Raising a lower bound one three-body moment at a time: 4 electrons in 5 orbitals of the triplet C#C[C]C#CC

The triplet C₆H₄ (SMILES C#C[C]C#CC, with its heavy atoms numbered from the left). Its heavy atoms lie along y. Bond lengths in Å: C4–C5 1.24. We keep 4 electrons in 5 localized ROHF/6-31G orbitals of the triplet, and freeze the other 36. Filled in the mean field: 1 = πx(C4–C5). Half filled: 2 = px(C1) − px(C3) + px(C5), 3 = pz(C1) − pz(C3) + pz(C5). Empty: 4 = πx*(C4–C5), 5 = outer πx(C3–C4). Outer orbitals lie beyond the valence shells.

Let a_p and b_p remove an up and a down electron from orbital p, and E_pq = a_p†a_q + b_p†b_q. Then H = Σ h_pq E_pq + ½ Σ (pq|rs) (E_pq E_rs − δ_qr E_ps) is defined by these rounded integrals, with h_pq = h_qp and (pq|rs) = (qp|rs) = (rs|pq). Any others are set to zero. That can drop small repulsion integrals, apart from their mean field, which we add to h. With that and the rounding, this H is only a model of the active space. Energies are in millihartree.
h11 = −1423, h22 = −1113, h33 = −1147, h44 = −955, h55 = −402, h12 = 39, h14 = −79, h15 = 103, h24 = 10, h25 = −64, h45 = 15
(11|11) = 439, (11|22) = 292, (11|33) = 279, (11|44) = 451, (11|55) = 306, (22|22) = 341, (22|33) = 316, (22|44) = 304, (22|55) = 320, (33|33) = 341, (33|44) = 290, (33|55) = 301, (44|44) = 486, (44|55) = 312, (55|55) = 347
(12|12) = 66, (13|13) = 5, (14|14) = 108, (15|15) = 28, (23|23) = 13, (24|24) = 66, (25|25) = 40, (34|34) = 5, (35|35) = 5, (45|45) = 31
(11|12) = 38, (11|14) = 49, (11|15) = −49, (11|24) = −35, (11|25) = 13, (11|45) = −23, (22|12) = −41, (22|14) = −4, (22|15) = −33, (22|24) = 41, (22|25) = 47, (22|45) = 25, (33|12) = −36, (33|14) = 2, (33|15) = −32, (33|24) = 36, (33|25) = 42, (33|45) = 21, (44|12) = 43, (44|14) = 40, (44|15) = −63, (44|24) = −44, (44|25) = 17, (44|45) = −25, (55|12) = −50, (55|14) = 39, (55|15) = −31, (55|24) = 50, (55|25) = 37, (55|45) = 12
(12|14) = −28, (12|15) = 2, (12|24) = −62, (12|25) = −23, (12|45) = −12, (13|23) = −3, (13|34) = −4, (14|15) = −17, (14|24) = 30, (14|25) = −2, (14|45) = −38, (15|24) = −5, (15|25) = −18, (15|45) = 6, (23|34) = 3, (23|35) = 2, (24|25) = 27, (24|45) = 11, (25|45) = 18, (34|35) = 2

E₀ is the lowest energy of this finite-basis H for N↑ = 3 up and N↓ = 1 down electrons. Write u_p = a_p†a_p and d_p = b_p†b_p for the occupations. ⟨H⟩ is linear in the moments, the expectation values of normal-ordered products, which make up the reduced density matrices (RDMs). As H is real, we can take the state to be real, so that a product and its adjoint have the same moment. Minimizing ⟨H⟩ over all values of the moments that meet a chosen set of necessary conditions is a semidefinite program, and gives a lower bound (the variational 2-RDM method, or bootstrap).

The N-representability conditions that we impose are:
- Sum rules: ⟨(N↑ − 3)X⟩ = ⟨(N↓ − 1)X⟩ = 0, where X is 1, a_p†a_q or b_p†b_q.
- Products of occupations have the moments of some probability distribution over determinants. Any other moment has the box bounds ±0.5.
- The square O†O has ⟨O†O⟩ ≥ 0 for every real combination O of the operators in a chosen basis, so that their moment matrix ⟨A†B⟩ is positive semidefinite. It has a block for each way of changing N↑ and N↓: a†a (with b†b and 1), a†b, b†a, aa, ba, bb, a†a†, a†b†, b†b†, a, b, a† and b†. Complete blocks give the P (pair), Q (hole pair) and G (particle–hole) conditions.

This H is small enough to diagonalize, so we do that first. To make a trial state, we take the main kets of the exact lowest state, and optimize and round their amplitudes. This trial state, which we don't normalize, gives an upper bound. In its kets, pq creates the singlet pair a_p†b_q† + a_q†b_p†, pp creates a_p†b_p†, and a lone p creates a_p†.
ψ = 500|11 2 3⟩ − 64|12 3 4⟩ − 58|44 2 3⟩ + 34|14 2 3⟩ + 22|22 1 3⟩ + 17|22 3 4⟩ + 16|11 3 4⟩ + 15|44 1 3⟩ − 7|12 3 5⟩ + 7|13 2 4⟩ − 7|55 2 3⟩ + 5|45 2 3⟩ − 5|55 1 3⟩
Its energy is U ≈ −3321.420, and its correlation energy, counted from its first ket, is 28. The orbitals hold 1.94, 1.00, 1.00, 0.06 and 0.00 electrons. By the gap we mean U minus the lower bound, and by a gain or loss a rise or fall of the lower bound.

Let T be a product that moves one or two electrons, and let Π project on a pattern of occupations of some spin orbitals that T leaves alone, its spectators. The Cauchy–Schwarz inequality gives |⟨ΠT⟩| ≤ √(⟨ΠT†T⟩⟨ΠTT†⟩), which is the condition from a 2×2 moment matrix. For T = a1†a2, say, T†T = u2(1 − u1) and TT† = u1(1 − u2). So the right side has the probabilities of the determinants that ΠT acts on and leads to, and our distribution gives both. With one spectator for a T that moves two electrons, or two for a T that moves one, the left sides for all the patterns share a single new three-body moment z: the average of T times the spectators' occupations. Each confines z to an interval, and if the intervals don't meet, the minimizer is ruled out.

We start with these operators in the basis:
Complete blocks: aa, ba, bb, a†a†, a†b†, b†b†
The bound is then −3323.564.

At each step we add one three-body moment with its inequalities. A candidate's conflict is the highest lower end of its intervals minus the lowest upper end, which is never positive in a true state. We work it out for every new moment whose patterns can all occur. Where it is positive, we shortlist the moments with the largest conflicts, the best by a cheap score that uses ψ, and a few at random. We try each candidate by solving again, and keep the best. Those that we show or work through are picked afterwards: the winner, and a random sample of the others. Choices are made before rounding, and ties or very near ties are broken arbitrarily. Gains, losses and computed bounds follow from the rounded gaps, so a very small gain or loss shows as zero. Moments, matrix entries, weights and other diagnostics are each rounded from unrounded values, so they can disagree in the last digits, or show as zero when small. Numbers are computed in floating point unless they are called proved. Proved bounds are rounded outwards, and the windows between them come from the printed numbers, as do percentages. By the minimizer we mean the optimal moments, taken near their analytic centre if they aren't unique.

Step 1. The gap is 2.144. We try 18 candidates, and show 8.
The minimizer's likeliest determinants have these probabilities (and in ψ): u1u2u3d1 0.95 (0.96), u1u3u4d2 0.012 (0.016), u2u3u4d4 0.010 (0.013), u1u2u4d1 0.0056 (0.0000), u2u3u4d2 0.0056 (0.0011), u1u3u4d4 0.0051 (0.0009), u1u2u3d3 0.0041 (0.0000).
(a) Take T = b1†b4 and z = ⟨u1u2T⟩. The minimizer has ⟨T⟩ = 0.074 (0.0740 in ψ; coefficient −158 in ⟨H⟩, counting every term with this moment), ⟨u1T⟩ = 0.065 (0.0659 in ψ; coefficient 98 in ⟨H⟩) and ⟨u2T⟩ = 0.075 (0.0731 in ψ; coefficient −8 in ⟨H⟩).
For u1 = 1 and u2 = 1, |z| ≤ √(0.00120 × 0.96) = 0.034.
For u1 = 1 and u2 = 0, |⟨u1T⟩ − z| ≤ √(0.0053 × 0) = 0.000, so 0.065 ≤ z ≤ 0.065.
For u1 = 0 and u2 = 1, |⟨u2T⟩ − z| ≤ √(0.010 × 0.0013) = 0.004, so 0.071 ≤ z ≤ 0.079.
For u1 = 0 and u2 = 0, |⟨T⟩ − ⟨u1T⟩ − ⟨u2T⟩ + z| ≤ √(0.000079 × 0) = 0.000, so 0.066 ≤ z ≤ 0.066.
The conflict is 0.037, and adding z gains 0.745.
(b) Take T = b1†b4 and z = ⟨u3u4T⟩. The minimizer has ⟨T⟩ = 0.074 (0.0740 in ψ; coefficient −158 in ⟨H⟩), ⟨u3T⟩ = 0.074 (0.07400 in ψ; coefficient 4 in ⟨H⟩) and ⟨u4T⟩ = 0.010 (0.0091 in ψ; coefficient 80 in ⟨H⟩).
For u3 = 1 and u4 = 1, |z| ≤ √(0.016 × 0.0012) = 0.004.
For u3 = 1 and u4 = 0, |⟨u3T⟩ − z| ≤ √(0.00069 × 0.95) = 0.026, so 0.048 ≤ z ≤ 0.100.
For u3 = 0 and u4 = 1, |⟨u4T⟩ − z| ≤ √(0.00067 × 0.0056) = 0.002, so 0.008 ≤ z ≤ 0.012.
For u3 = 0 and u4 = 0, |⟨T⟩ − ⟨u3T⟩ − ⟨u4T⟩ + z| ≤ √(0.000017 × 0.000089) = 0.000, so 0.010 ≤ z ≤ 0.010.
The conflict is 0.044, and adding z gains 0.768.
Other candidates:
T | spectators | conflict | gain
b1†b4 | u1, u4 | 0.039 | 0.841
b1†b4 | u1, u5 | 0.0057 | 0.602
a1†b1†b4a4 | u2 | 0.023 | 0.967
a1†b1†b4a4 | u3 | 0.023 | 0.956
a1†b1†b4a4 | u5 | 0.023 | 0.967
a2†b1†b2a4 | u1 | 0.022 | 0.656
We keep T = a1†b1†b4a4 with spectator u2.

Step 2. The gap is 1.177. We try 16 candidates, and show 10.
(a) Take T = a1†a4 and z = ⟨u2d4T⟩. The minimizer has ⟨T⟩ = −0.07867 (−0.0797 in ψ; coefficient −158 in ⟨H⟩), ⟨u2T⟩ = −0.07888 (−0.0797 in ψ; coefficient 116 in ⟨H⟩) and ⟨d4T⟩ = −0.00794 (−0.0075 in ψ; coefficient 80 in ⟨H⟩).
For u2 = 1 and d4 = 1, |z| ≤ √(0.01279 × 0.004160) = 0.00729.
For u2 = 1 and d4 = 0, |⟨u2T⟩ − z| ≤ √(0.005853 × 0.9561) = 0.07481, so −0.15369 ≤ z ≤ −0.00407.
For u2 = 0 and d4 = 1, |⟨d4T⟩ − z| ≤ √(0 × 0.00034) = 0.00000, so −0.00794 ≤ z ≤ −0.00794.
For u2 = 0 and d4 = 0, |⟨T⟩ − ⟨u2T⟩ − ⟨d4T⟩ + z| ≤ √(0.00094 × 0) = 0.00000, so −0.00815 ≤ z ≤ −0.00815.
The conflict is 0.00086, and adding z gains 0.037.
(b) Take T = a1†b1†b5a4 and z = ⟨u5T⟩. The minimizer has ⟨T⟩ = 0.025 (0.010 in ψ; coefficient −34 in ⟨H⟩).
For u5 = 1, |z| ≤ √(0.00059 × 0.000050) = 0.000.
For u5 = 0, |⟨T⟩ − z| ≤ √(0 × 0.95) = 0.000, so 0.025 ≤ z ≤ 0.025.
The conflict is 0.025, and adding z gains 0.256.
Other candidates:
T | spectators | conflict | gain
a1†a2 | u5, d2 | 0.0014 | 0.040
a1†b1†b4a5 | u2 | 0.018 | 0.055
a1†b1†b4a5 | u3 | 0.018 | 0.080
a1†b1†b4a5 | u4 | 0.018 | 0.090
a1†b1†b5a4 | u2 | 0.023 | 0.169
a1†b1†b5a5 | u2 | 0.019 | 0.139
a1†b1†b5a5 | u4 | 0.021 | 0.161
a1†b2†b5a4 | u2 | 0.0017 | 0.042
We keep T = a1†b1†b5a4 with spectator u5.

Step 3. The gap is 0.921. We try 15 candidates, and show 9.
The off-diagonal moments that lower the minimizer's energy most, relative to ψ, are ⟨u1b1†b2⟩ = −0.052 (−0.046 in ψ; coefficient 76 in ⟨H⟩), ⟨b1†b2⟩ = −0.053 (−0.048 in ψ; coefficient 78 in ⟨H⟩), ⟨a1†b1†b5a5⟩ = −0.019 (−0.013 in ψ; coefficient 56 in ⟨H⟩) and ⟨a1†b1†b4a5⟩ = 0.019 (0.010 in ψ; coefficient −34 in ⟨H⟩).
(a) Take T = b1†b2 and z = ⟨u1u4T⟩. The minimizer has ⟨T⟩ = −0.0531 (−0.048 in ψ; coefficient 78 in ⟨H⟩), ⟨u1T⟩ = −0.0520 (−0.046 in ψ; coefficient 76 in ⟨H⟩) and ⟨u4T⟩ = −0.0068 (−0.0063 in ψ; coefficient 86 in ⟨H⟩).
For u1 = 1 and u4 = 1, |z| ≤ √(0.0159 × 0.00183) = 0.0054.
For u1 = 1 and u4 = 0, |⟨u1T⟩ − z| ≤ √(0.001646 × 0.954) = 0.0396, so −0.0916 ≤ z ≤ −0.0124.
For u1 = 0 and u4 = 1, |⟨u4T⟩ − z| ≤ √(0.00147 × 0.0045) = 0.0026, so −0.0094 ≤ z ≤ −0.0042.
For u1 = 0 and u4 = 0, |⟨T⟩ − ⟨u1T⟩ − ⟨u4T⟩ + z| ≤ √(0.000075 × 0.00011) = 0.0001, so −0.0058 ≤ z ≤ −0.0056.
The conflict is 0.0070, and adding z gains 0.013.
(b) Take T = a1†b1†b4a5 and z = ⟨u4T⟩. The minimizer has ⟨T⟩ = 0.0188 (0.010 in ψ; coefficient −34 in ⟨H⟩).
For u4 = 1, |z| ≤ √(0 × 0.0018) = 0.0000.
For u4 = 0, |⟨T⟩ − z| ≤ √(0 × 0.95) = 0.0000, so 0.0188 ≤ z ≤ 0.0188.
The conflict is 0.0188, and adding z gains 0.091.
Other candidates:
T | spectators | conflict | gain
a2†a4 | u1, d1 | 0.034 | 0.074
a1†a2†a5a4 | d1 | 0.022 | 0.026
b1†b4 | u4, u5 | 0.0027 | 0.013
a1†b1†b4a5 | u3 | 0.019 | 0.084
a1†b1†b5a5 | u2 | 0.019 | 0.057
a2†b1†b2a5 | u1 | 0.017 | 0.020
a2†b3†b4a3 | u4 | 0.0017 | 0.015
We keep T = a1†b1†b4a5 with spectator u4.

Step 4. The gap is 0.830. We try 15 candidates, and show 9.
The minimizer's likeliest determinants have these probabilities (and in ψ): u1u2u3d1 0.95 (0.96), u1u3u4d2 0.015 (0.016), u2u3u4d4 0.013 (0.013), u2u3u4d1 0.0048 (0.0052), u1u2u3d4 0.0044 (0.0044), u1u2u3d2 0.0017 (0.0019), u1u2u4d1 0.0015 (0.0000).
(a) Take T = a1†a5 and z = ⟨u2d4T⟩. The minimizer has ⟨T⟩ = −0.0127 (−0.01273 in ψ; coefficient 206 in ⟨H⟩), ⟨u2T⟩ = −0.0130 (−0.01273 in ψ; coefficient −20 in ⟨H⟩) and ⟨d4T⟩ = 0.0008 (0.00065 in ψ; coefficient −126 in ⟨H⟩).
For u2 = 1 and d4 = 1, |z| ≤ √(0.00018 × 0.0044) = 0.0009.
For u2 = 1 and d4 = 0, |⟨u2T⟩ − z| ≤ √(0.0000364 × 0.96) = 0.0059, so −0.0189 ≤ z ≤ −0.0071.
For u2 = 0 and d4 = 1, |⟨d4T⟩ − z| ≤ √(0 × 0.0010) = 0.0000, so 0.0008 ≤ z ≤ 0.0008.
For u2 = 0 and d4 = 0, |⟨T⟩ − ⟨u2T⟩ − ⟨d4T⟩ + z| ≤ √(0.00075 × 0.0156) = 0.0034, so −0.0029 ≤ z ≤ 0.0039.
The conflict is 0.0079, and adding z gains 0.014.
(b) Take T = a2†b2†b1a4 and z = ⟨u1T⟩. The minimizer has ⟨T⟩ = 0.00167 (0.00135 in ψ; coefficient −124 in ⟨H⟩).
For u1 = 1, |z| ≤ √(0.00000000011 × 0.0017) = 0.00000.
For u1 = 0, |⟨T⟩ − z| ≤ √(0.000051 × 0) = 0.00000, so 0.00167 ≤ z ≤ 0.00167.
The conflict is 0.00167, and adding z gains 0.097.
Other candidates:
T | spectators | conflict | gain
a1†a4 | u5, d1 | 0.0022 | 0.007
a1†a5 | u2, d1 | 0.0071 | 0.012
a1†a5 | u4, d1 | 0.0068 | 0.012
a2†a4 | u1, d1 | 0.034 | 0.079
a1†a2†a5a4 | d1 | 0.015 | 0.028
a1†b1†b5a5 | u2 | 0.019 | 0.086
b2†b4 | u3, u4 | 0.0020 | 0.040
We keep T = a2†b2†b1a4 with spectator u1.

Step 5. The gap is 0.733. We try 15 candidates, and show 10.
Off the diagonal, the energy is lowered most by ⟨u1b1†b5⟩ = 0.004 (0.000 in ψ; coefficient −98 in ⟨H⟩), ⟨a1†b1†b5a5⟩ = −0.019 (−0.013 in ψ; coefficient 56 in ⟨H⟩), ⟨u1b1†b2⟩ = −0.0494 (−0.0460 in ψ; coefficient 76 in ⟨H⟩) and ⟨a2†b1†b2a5⟩ = 0.018 (0.013 in ψ; coefficient −46 in ⟨H⟩).
(a) Take T = a1†a5 and z = ⟨u3d1T⟩. The minimizer has ⟨T⟩ = −0.0128 (−0.01273 in ψ; coefficient 206 in ⟨H⟩), ⟨u3T⟩ = −0.0127 (−0.01273 in ψ; coefficient −64 in ⟨H⟩) and ⟨d1T⟩ = −0.0129 (−0.0134 in ψ; coefficient −98 in ⟨H⟩).
For u3 = 1 and d1 = 1, |z| ≤ √(0.0000764 × 0.96) = 0.0086.
For u3 = 1 and d1 = 0, |⟨u3T⟩ − z| ≤ √(0.00094 × 0.0229) = 0.0046, so −0.0173 ≤ z ≤ −0.0081.
For u3 = 0 and d1 = 1, |⟨d1T⟩ − z| ≤ √(0 × 0.00052) = 0.0000, so −0.0129 ≤ z ≤ −0.0129.
For u3 = 0 and d1 = 0, |⟨T⟩ − ⟨u3T⟩ − ⟨d1T⟩ + z| ≤ √(0.0000051 × 0.0014) = 0.0001, so −0.0129 ≤ z ≤ −0.0127.
The conflict is 0.0043, and adding z gains 0.005.
(b) Take T = a1†b1†b5a5 and z = ⟨u4T⟩. The minimizer has ⟨T⟩ = −0.0190 (−0.013 in ψ; coefficient 56 in ⟨H⟩).
For u4 = 1, |z| ≤ √(0.00033 × 0.0015) = 0.0007.
For u4 = 0, |⟨T⟩ − z| ≤ √(0 × 0.95) = 0.0000, so −0.0190 ≤ z ≤ −0.0190.
The conflict is 0.0183, and adding z gains 0.086.
Other candidates:
T | spectators | conflict | gain
a1†a5 | u2, d1 | 0.0044 | 0.008
a2†a4 | u1, d1 | 0.00065 | 0.001
a2†a4 | u3, d5 | 0.00024 | 0.018
a1†a2†a5a4 | d1 | 0.022 | 0.028
a1†a2†a5a4 | d2 | 0.0055 | 0.004
b1†b5 | u1, u2 | 0.0035 | 0.018
a1†b1†b5a5 | u2 | 0.018 | 0.082
a2†b1†b2a5 | u4 | 0.017 | 0.039
We keep T = a1†b1†b5a5 with spectator u4.

Step 6. The gap is 0.647. We try 15 candidates, and show 10.
Take T = b1†b5 and z = ⟨u1u5T⟩. The minimizer has ⟨T⟩ = 0.0011 (−0.0005 in ψ; coefficient 206 in ⟨H⟩), ⟨u1T⟩ = 0.0029 (0.0000 in ψ; coefficient −98 in ⟨H⟩) and ⟨u5T⟩ = 0.0002 (0.00019 in ψ; coefficient −62 in ⟨H⟩).
For u1 = 1 and u5 = 1, |z| ≤ √(0.00011 × 0.00012) = 0.0001.
For u1 = 1 and u5 = 0, |⟨u1T⟩ − z| ≤ √(0 × 0.96) = 0.0000, so 0.0029 ≤ z ≤ 0.0029.
For u1 = 0 and u5 = 1, |⟨u5T⟩ − z| ≤ √(0.00035 × 0.000087) = 0.0002, so 0.0000 ≤ z ≤ 0.0004.
For u1 = 0 and u5 = 0, |⟨T⟩ − ⟨u1T⟩ − ⟨u5T⟩ + z| ≤ √(0.00019 × 0.0048) = 0.0010, so 0.0010 ≤ z ≤ 0.0030.
The conflict is 0.0028, and adding z gains 0.029.
Other candidates:
T | spectators | conflict | gain
a1†a5 | u2, d5 | 0.0028 | 0.005
a1†a5 | u4, d1 | 0.014 | 0.024
a1†a5 | u4, d5 | 0.0029 | 0.005
a1†b1†b2a4 | u2 | 0.0059 | 0.023
a1†b1†b2a4 | u5 | 0.0057 | 0.023
a2†b1†b2a5 | u1 | 0.017 | 0.030
a2†b1†b2a5 | u4 | 0.017 | 0.033
a3†b1†b3a5 | u4 | 0.0035 | 0.001
b2†b4 | u3, u4 | 0.0012 | 0.012
We keep T = a2†b1†b2a5 with spectator u4.

Step 7. The gap is 0.614. We try 18 candidates, and show 10.
The minimizer's likeliest determinants have these probabilities (and in ψ): u1u2u3d1 0.95 (0.96), u1u3u4d2 0.016 (0.016), u2u3u4d4 0.013 (0.013), u2u3u4d1 0.0048 (0.0052), u1u2u3d4 0.0045 (0.0044), u1u2u3d2 0.0020 (0.0019), u1u2u4d3 0.0012 (0.0002).
(a) Take T = a1†a2 and z = ⟨u3d3T⟩. The minimizer has ⟨T⟩ = −0.01093 (−0.0096 in ψ; coefficient 78 in ⟨H⟩), ⟨u3T⟩ = −0.01095 (−0.0096 in ψ; coefficient −66 in ⟨H⟩) and ⟨d3T⟩ = 0.00105 (0.0000 in ψ; coefficient −72 in ⟨H⟩).
For u3 = 1 and d3 = 1, |z| ≤ √(0 × 0.000000000008) = 0.00000.
For u3 = 1 and d3 = 0, |⟨u3T⟩ − z| ≤ √(0.01932 × 0.01775) = 0.01852, so −0.02947 ≤ z ≤ 0.00757.
For u3 = 0 and d3 = 1, |⟨d3T⟩ − z| ≤ √(0 × 0) = 0.00000, so 0.00105 ≤ z ≤ 0.00105.
For u3 = 0 and d3 = 0, |⟨T⟩ − ⟨u3T⟩ − ⟨d3T⟩ + z| ≤ √(0.0000059 × 0.00010) = 0.00002, so 0.00101 ≤ z ≤ 0.00105.
The conflict is 0.00105, and adding z gains 0.043.
(b) Take T = b1†b5 and z = ⟨u1u2T⟩. The minimizer has ⟨T⟩ = 0.0011 (−0.0005 in ψ; coefficient 206 in ⟨H⟩), ⟨u1T⟩ = 0.0029 (0.0000 in ψ; coefficient −98 in ⟨H⟩) and ⟨u2T⟩ = 0.0009 (−0.0005 in ψ; coefficient −66 in ⟨H⟩).
For u1 = 1 and u2 = 1, |z| ≤ √(0 × 0.95) = 0.0000.
For u1 = 1 and u2 = 0, |⟨u1T⟩ − z| ≤ √(0.00010 × 0.00093) = 0.0003, so 0.0026 ≤ z ≤ 0.0032.
For u1 = 0 and u2 = 1, |⟨u2T⟩ − z| ≤ √(0.00044 × 0.0048) = 0.0015, so −0.0006 ≤ z ≤ 0.0024.
For u1 = 0 and u2 = 0, |⟨T⟩ − ⟨u1T⟩ − ⟨u2T⟩ + z| ≤ √(0.00010 × 0.00017) = 0.0001, so 0.0026 ≤ z ≤ 0.0028.
The conflict is 0.0026, and adding z gains 0.002.
Other candidates:
T | spectators | conflict | gain
a1†a4 | u5, d1 | 0.0026 | 0.015
a1†a5 | u2, d1 | 0.014 | 0.024
a1†a5 | u2, d5 | 0.0029 | 0.005
a1†a5 | u4, d1 | 0.014 | 0.027
a1†a5 | u4, d5 | 0.0031 | 0.005
b1†b5 | u1, u4 | 0.0027 | 0.008
b1†b5 | u4, u5 | 0.0020 | 0.003
a2†b1†b5a5 | u4 | 0.012 | 0.039
We keep T = a1†a2 with spectators u3 and d3.

Step 8. The gap is 0.571. We try 15 candidates, and show 9.
(a) Take T = a1†a4 and z = ⟨u3d1T⟩. The minimizer has ⟨T⟩ = −0.0790 (−0.0797 in ψ; coefficient −158 in ⟨H⟩), ⟨u3T⟩ = −0.0790 (−0.0797 in ψ; coefficient 12 in ⟨H⟩) and ⟨d1T⟩ = −0.0700 (−0.0707 in ψ; coefficient 98 in ⟨H⟩).
For u3 = 1 and d1 = 1, |z| ≤ √(0.004707 × 0.955) = 0.0670.
For u3 = 1 and d1 = 0, |⟨u3T⟩ − z| ≤ √(0.0144 × 0.00639) = 0.0096, so −0.0886 ≤ z ≤ −0.0694.
For u3 = 0 and d1 = 1, |⟨d1T⟩ − z| ≤ √(0 × 0.000047) = 0.0000, so −0.0700 ≤ z ≤ −0.0700.
For u3 = 0 and d1 = 0, |⟨T⟩ − ⟨u3T⟩ − ⟨d1T⟩ + z| ≤ √(0.0000058 × 0) = 0.0000, so −0.0700 ≤ z ≤ −0.0700.
The conflict is 0.0030, and adding z gains 0.020.
(b) Take T = a1†a5 and z = ⟨u2d1T⟩. The minimizer has ⟨T⟩ = −0.0143 (−0.0127 in ψ; coefficient 206 in ⟨H⟩), ⟨u2T⟩ = −0.0149 (−0.0127 in ψ; coefficient −20 in ⟨H⟩) and ⟨d1T⟩ = −0.0142 (−0.0134 in ψ; coefficient −98 in ⟨H⟩).
For u2 = 1 and d1 = 1, |z| ≤ √(0 × 0.96) = 0.0000.
For u2 = 1 and d1 = 0, |⟨u2T⟩ − z| ≤ √(0.00041 × 0.0073) = 0.0017, so −0.0166 ≤ z ≤ −0.0132.
For u2 = 0 and d1 = 1, |⟨d1T⟩ − z| ≤ √(0.00017 × 0.0010) = 0.0004, so −0.0146 ≤ z ≤ −0.0138.
For u2 = 0 and d1 = 0, |⟨T⟩ − ⟨u2T⟩ − ⟨d1T⟩ + z| ≤ √(0.00025 × 0.0165) = 0.0020, so −0.0168 ≤ z ≤ −0.0128.
The conflict is 0.0138, and adding z gains 0.023.
Other candidates:
T | spectators | conflict | gain
a1†a4 | u5, d1 | 0.0041 | 0.029
a1†a5 | u2, d5 | 0.0028 | 0.005
a1†a5 | u4, d1 | 0.014 | 0.025
a1†a5 | u4, d5 | 0.0029 | 0.005
a1†a2†a5a4 | d1 | 0.0034 | 0.004
b1†b5 | u1, u4 | 0.0030 | 0.010
a2†b1†b5a5 | u4 | 0.012 | 0.040
We keep T = a2†b1†b5a5 with spectator u4.

Step 9. The gap is 0.531. We try 15 candidates, and show 9.
(a) Take T = b4†b5 and z = ⟨u2u3T⟩. The minimizer has ⟨T⟩ = −0.0009 (−0.0012 in ψ; coefficient 30 in ⟨H⟩), ⟨u2T⟩ = 0.0012 (−0.0012 in ψ; coefficient 50 in ⟨H⟩) and ⟨u3T⟩ = −0.0020 (−0.0012 in ψ; coefficient 42 in ⟨H⟩).
For u2 = 1 and u3 = 1, |z| ≤ √(0.00043 × 0.0172) = 0.0027.
For u2 = 1 and u3 = 0, |⟨u2T⟩ − z| ≤ √(0 × 0.00017) = 0.0000, so 0.0012 ≤ z ≤ 0.0012.
For u2 = 0 and u3 = 1, |⟨u3T⟩ − z| ≤ √(0.00017 × 0.00079) = 0.0004, so −0.0024 ≤ z ≤ −0.0016.
For u2 = 0 and u3 = 0, |⟨T⟩ − ⟨u2T⟩ − ⟨u3T⟩ + z| ≤ √(0 × 0) = 0.0000, so 0.0001 ≤ z ≤ 0.0001.
The conflict is 0.0028, and adding z gains 0.059.
(b) Take T = b4†b5 and z = ⟨u2u5T⟩. The minimizer has ⟨T⟩ = −0.0009 (−0.0012 in ψ; coefficient 30 in ⟨H⟩), ⟨u2T⟩ = 0.0012 (−0.0012 in ψ; coefficient 50 in ⟨H⟩) and ⟨u5T⟩ = −0.0002 (−0.00013 in ψ; coefficient 24 in ⟨H⟩).
For u2 = 1 and u5 = 1, |z| ≤ √(0.00025 × 0.00013) = 0.0002.
For u2 = 1 and u5 = 0, |⟨u2T⟩ − z| ≤ √(0.00018 × 0.017) = 0.0017, so −0.0005 ≤ z ≤ 0.0029.
For u2 = 0 and u5 = 1, |⟨u5T⟩ − z| ≤ √(0.00017 × 0) = 0.0000, so −0.0002 ≤ z ≤ −0.0002.
For u2 = 0 and u5 = 0, |⟨T⟩ − ⟨u2T⟩ − ⟨u5T⟩ + z| ≤ √(0 × 0.00079) = 0.0000, so 0.0019 ≤ z ≤ 0.0019.
The conflict is 0.0021, and adding z gains 0.080.
Other candidates:
T | spectators | conflict | gain
a1†a4 | u3, d1 | 0.0026 | 0.015
a1†a4 | u5, d1 | 0.0036 | 0.024
a1†a5 | u2, d1 | 0.014 | 0.029
a1†a5 | u2, d5 | 0.0032 | 0.006
a1†a5 | u3, d1 | 0.0026 | 0.003
a2†a4 | u5, d3 | 0.00068 | 0.027
b1†b5 | u1, u2 | 0.0038 | 0.004
We keep T = b4†b5 with spectators u2 and u5.

Step 10. The gap is 0.451. We try 15 candidates, and show 9.
The minimizer's likeliest determinants have these probabilities (and in ψ): u1u2u3d1 0.96 (0.96), u1u3u4d2 0.015 (0.016), u2u3u4d4 0.013 (0.013), u2u3u4d1 0.0048 (0.0052), u1u2u3d4 0.0043 (0.0044), u1u2u3d2 0.0018 (0.0019), u2u3u4d2 0.0011 (0.0011).
(a) Take T = a1†a5 and z = ⟨u2d1T⟩. The minimizer has ⟨T⟩ = −0.0147 (−0.0127 in ψ; coefficient 206 in ⟨H⟩), ⟨u2T⟩ = −0.0152 (−0.0127 in ψ; coefficient −20 in ⟨H⟩) and ⟨d1T⟩ = −0.0146 (−0.0134 in ψ; coefficient −98 in ⟨H⟩).
For u2 = 1 and d1 = 1, |z| ≤ √(0 × 0.96) = 0.0000.
For u2 = 1 and d1 = 0, |⟨u2T⟩ − z| ≤ √(0.00040 × 0.0073) = 0.0017, so −0.0169 ≤ z ≤ −0.0135.
For u2 = 0 and d1 = 1, |⟨d1T⟩ − z| ≤ √(0.00017 × 0.00088) = 0.0004, so −0.0150 ≤ z ≤ −0.0142.
For u2 = 0 and d1 = 0, |⟨T⟩ − ⟨u2T⟩ − ⟨d1T⟩ + z| ≤ √(0.00015 × 0.016) = 0.0015, so −0.0166 ≤ z ≤ −0.0136.
The conflict is 0.0142, and adding z gains 0.030.
(b) Take T = a1†a5 and z = ⟨u3d1T⟩. The minimizer has ⟨T⟩ = −0.01467 (−0.0127 in ψ; coefficient 206 in ⟨H⟩), ⟨u3T⟩ = −0.01462 (−0.0127 in ψ; coefficient −64 in ⟨H⟩) and ⟨d1T⟩ = −0.01462 (−0.0134 in ψ; coefficient −98 in ⟨H⟩).
For u3 = 1 and d1 = 1, |z| ≤ √(0.0001689 × 0.9561) = 0.01271.
For u3 = 1 and d1 = 0, |⟨u3T⟩ − z| ≤ √(0.000553 × 0.02225) = 0.00351, so −0.01813 ≤ z ≤ −0.01111.
For u3 = 0 and d1 = 1, |⟨d1T⟩ − z| ≤ √(0 × 0.00025) = 0.00000, so −0.01462 ≤ z ≤ −0.01462.
For u3 = 0 and d1 = 0, |⟨T⟩ − ⟨u3T⟩ − ⟨d1T⟩ + z| ≤ √(0.0000021 × 0.0012) = 0.00005, so −0.01462 ≤ z ≤ −0.01452.
The conflict is 0.00191, and adding z gains 0.002.
Other candidates:
T | spectators | conflict | gain
a1†a5 | u2, d5 | 0.0035 | 0.008
a1†a5 | u4, d1 | 0.014 | 0.033
b1†b5 | u4, u5 | 0.0032 | 0.003
a1†b1†b2a4 | u5 | 0.0020 | 0.004
a2†b1†b4a4 | u1 | 0.0038 | 0.002
b2†b5 | u3, u4 | 0.0010 | 0.035
a1†b3†b4a3 | u5 | 0.00054 | 0.001
We keep T = b2†b5 with spectators u3 and u4.

Step 11. The gap is 0.416. We try 18 candidates, and show 8.
(a) Take T = a1†a4 and z = ⟨u2d1T⟩. The minimizer has ⟨T⟩ = −0.07902 (−0.0797 in ψ; coefficient −158 in ⟨H⟩), ⟨u2T⟩ = −0.07903 (−0.0797 in ψ; coefficient 116 in ⟨H⟩) and ⟨d1T⟩ = −0.07012 (−0.0707 in ψ; coefficient 98 in ⟨H⟩).
For u2 = 1 and d1 = 1, |z| ≤ √(0.004916 × 0.9557) = 0.06854.
For u2 = 1 and d1 = 0, |⟨u2T⟩ − z| ≤ √(0.01415 × 0.006014) = 0.00922, so −0.08825 ≤ z ≤ −0.06981.
For u2 = 0 and d1 = 1, |⟨d1T⟩ − z| ≤ √(0.00023 × 0) = 0.00000, so −0.07012 ≤ z ≤ −0.07012.
For u2 = 0 and d1 = 0, |⟨T⟩ − ⟨u2T⟩ − ⟨d1T⟩ + z| ≤ √(0.000122 × 0.00036) = 0.00021, so −0.07034 ≤ z ≤ −0.06992.
The conflict is 0.00158, and adding z gains 0.008.
(b) Take T = a3†b1†b3a4 and z = ⟨u2T⟩. The minimizer has ⟨T⟩ = 0.0219 (0.013 in ψ; coefficient −8 in ⟨H⟩).
For u2 = 1, |z| ≤ √(0.000351 × 0.956) = 0.0183.
For u2 = 0, |⟨T⟩ − z| ≤ √(0 × 0) = 0.0000, so 0.0219 ≤ z ≤ 0.0219.
The conflict is 0.0036, and adding z gains 0.001.
Other candidates:
T | spectators | conflict | gain
a1†a5 | u4, d1 | 0.014 | 0.034
a1†a5 | u4, d5 | 0.0034 | 0.008
a1†b1†b2a4 | u2 | 0.0028 | 0.009
a3†b1†b3a4 | u1 | 0.0036 | 0.001
a2†b3†b2a3 | u5 | 0.00037 | 0.002
a3†b4†b3a5 | u1 | 0.00033 | 0.000
We keep T = a1†a5 with spectators u4 and d1.

Step 12. The gap is 0.382. We try 15 candidates, and show 8.
(a) Take T = a1†b1†b2a4 and z = ⟨u2T⟩. The minimizer has ⟨T⟩ = 0.0339 (0.0325 in ψ; coefficient −56 in ⟨H⟩).
For u2 = 1, |z| ≤ √(0.000982 × 0.956) = 0.0306.
For u2 = 0, |⟨T⟩ − z| ≤ √(0.00016 × 0) = 0.0000, so 0.0339 ≤ z ≤ 0.0339.
The conflict is 0.0033, and adding z gains 0.014.
(b) Take T = a1†b5†b4a4 and z = ⟨u5T⟩. The minimizer has ⟨T⟩ = −0.00036 (0.0000 in ψ; coefficient −76 in ⟨H⟩).
For u5 = 1, |z| ≤ √(0.0000017 × 0.00012) = 0.00001.
For u5 = 0, |⟨T⟩ − z| ≤ √(0.013 × 0) = 0.00000, so −0.00036 ≤ z ≤ −0.00036.
The conflict is 0.00035, and adding z gains 0.002.
Other candidates:
T | spectators | conflict | gain
a1†a2†a5a4 | d1 | 0.0067 | 0.013
a1†a2†a5a4 | d2 | 0.0051 | 0.008
a4†a5 | u2, d2 | 0.00093 | 0.006
b1†b5 | u1, u2 | 0.0028 | 0.001
b1†b5 | u4, u5 | 0.0026 | 0.001
a1†b1†b2a5 | u4 | 0.0049 | 0.006
We keep T = a1†b1†b2a4 with spectator u2.

Step 13. The gap is 0.368. We try 15 candidates, and show 8.
The minimizer's likeliest determinants have these probabilities (and in ψ): u1u2u3d1 0.96 (0.96), u1u3u4d2 0.015 (0.016), u2u3u4d4 0.013 (0.013), u2u3u4d1 0.0049 (0.0052), u1u2u3d4 0.0043 (0.0044), u1u2u3d2 0.0016 (0.0019), u2u3u4d2 0.0012 (0.0011).
(a) Take T = b1†b5 and z = ⟨u4u5T⟩. The minimizer has ⟨T⟩ = 0.0019 (−0.0005 in ψ; coefficient 206 in ⟨H⟩), ⟨u4T⟩ = −0.0008 (−0.00071 in ψ; coefficient −126 in ⟨H⟩) and ⟨u5T⟩ = 0.0002 (0.000187 in ψ; coefficient −62 in ⟨H⟩).
For u4 = 1 and u5 = 1, |z| ≤ √(0.000018 × 0.000025) = 0.0000.
For u4 = 1 and u5 = 0, |⟨u4T⟩ − z| ≤ √(0.00014 × 0.0061) = 0.0009, so −0.0017 ≤ z ≤ 0.0001.
For u4 = 0 and u5 = 1, |⟨u5T⟩ − z| ≤ √(0.00035 × 0.00017) = 0.0002, so 0.0000 ≤ z ≤ 0.0004.
For u4 = 0 and u5 = 0, |⟨T⟩ − ⟨u4T⟩ − ⟨u5T⟩ + z| ≤ √(0 × 0.96) = 0.0000, so −0.0025 ≤ z ≤ −0.0025.
The conflict is 0.0025, and adding z gains 0.001.
(b) Take T = a2†b1†b2a4 and z = ⟨u5T⟩. The minimizer has ⟨T⟩ = 0.12189 (0.1224 in ψ; coefficient −124 in ⟨H⟩).
For u5 = 1, |z| ≤ √(0.000134 × 0.00017) = 0.00015.
For u5 = 0, |⟨T⟩ − z| ≤ √(0.01506 × 0.9556) = 0.11996, so 0.00193 ≤ z ≤ 0.24185.
The conflict is 0.00178, and adding z gains 0.024.
Other candidates:
T | spectators | conflict | gain
a1†a4 | u2, d1 | 0.0016 | 0.010
a1†a4 | u5, d1 | 0.0016 | 0.010
a1†a2†a5a4 | d1 | 0.0050 | 0.009
b1†b2 | u2, u4 | 0.0040 | 0.007
b1†b2 | u4, u5 | 0.0042 | 0.008
a1†b1†b2a5 | u2 | 0.0049 | 0.005
We keep T = a2†b1†b2a4 with spectator u5.

Step 14. The gap is 0.344. We try 14 candidates, and show 10.
(a) Take T = a1†a4 and z = ⟨u3d1T⟩. The minimizer has ⟨T⟩ = −0.07896 (−0.0797 in ψ; coefficient −158 in ⟨H⟩), ⟨u3T⟩ = −0.07897 (−0.0797 in ψ; coefficient 12 in ⟨H⟩) and ⟨d1T⟩ = −0.07011 (−0.0707 in ψ; coefficient 98 in ⟨H⟩).
For u3 = 1 and d1 = 1, |z| ≤ √(0.005029 × 0.9556) = 0.06932.
For u3 = 1 and d1 = 0, |⟨u3T⟩ − z| ≤ √(0.01430 × 0.006347) = 0.00953, so −0.08850 ≤ z ≤ −0.06944.
For u3 = 0 and d1 = 1, |⟨d1T⟩ − z| ≤ √(0 × 0) = 0.00000, so −0.07011 ≤ z ≤ −0.07011.
For u3 = 0 and d1 = 0, |⟨T⟩ − ⟨u3T⟩ − ⟨d1T⟩ + z| ≤ √(0.0000015 × 0.000026) = 0.00001, so −0.07013 ≤ z ≤ −0.07011.
The conflict is 0.00079, and adding z gains 0.002.
(b) Take T = a1†a2†a5a4 and z = ⟨d1T⟩. The minimizer has ⟨T⟩ = −0.0094 (0.000 in ψ; coefficient 6 in ⟨H⟩).
For d1 = 1, |z| ≤ √(0.0000312 × 0.96) = 0.0055.
For d1 = 0, |⟨T⟩ − z| ≤ √(0.00010 × 0.0060) = 0.0008, so −0.0102 ≤ z ≤ −0.0086.
The conflict is 0.0031, and adding z gains 0.004.
Other candidates:
T | spectators | conflict | gain
a1†a4 | u2, d1 | 0.0010 | 0.003
a1†a4 | u5, d1 | 0.0010 | 0.003
a1†a2†a5a4 | d2 | 0.0022 | 0.001
b1†b4 | u1, u4 | 0.0012 | 0.011
b1†b4 | u4, u5 | 0.0012 | 0.004
b1†b5 | u4, u5 | 0.0024 | 0.001
a1†b1†b2a5 | u4 | 0.0046 | 0.005
a2†b3†b1a3 | u1 | 0.00054 | 0.002
We keep T = b1†b4 with spectators u1 and u4.

With 14 three-body moments, the bound is −3321.753 and the gap is 0.333. We stop here to keep the program small. This is what each of the earlier moments is now worth:
T | spectators | gain when added | loss if removed now
a1†b1†b4a4 | u2 | 0.967 | 0.076
a1†b1†b5a4 | u5 | 0.256 | 0.050
a1†b1†b4a5 | u4 | 0.091 | 0.104
a2†b2†b1a4 | u1 | 0.097 | 0.008
a1†b1†b5a5 | u4 | 0.086 | 0.068
a2†b1†b2a5 | u4 | 0.033 | 0.023
a1†a2 | u3, d3 | 0.043 | 0.050
a2†b1†b5a5 | u4 | 0.040 | 0.023
b4†b5 | u2, u5 | 0.080 | 0.080
b2†b5 | u3, u4 | 0.035 | 0.046
a1†a5 | u4, d1 | 0.034 | 0.055
a1†b1†b2a4 | u2 | 0.014 | 0.022
a2†b1†b2a4 | u5 | 0.024 | 0.031
For comparison, complete P, Q and G conditions with our distribution over determinants but none of these inequalities would leave a gap of 0.065. Adding the T1 and T2 conditions as well, ⟨O†O + OO†⟩ ≥ 0 for every cubic O, would leave 0.065.

The sum-of-squares certificate for the conditions that we chose, rounded to rational numbers and verified in exact arithmetic, proves E₀ ≥ −3321.753.

With the trial state, we have proved −3321.753 ≤ E₀ ≤ −3321.419, a window of 0.334, or 1.2% of ψ's correlation energy. Our earlier diagonalization gave E₀ ≈ −3321.485, so the lower bound is off by 0.268 and the upper by 0.066.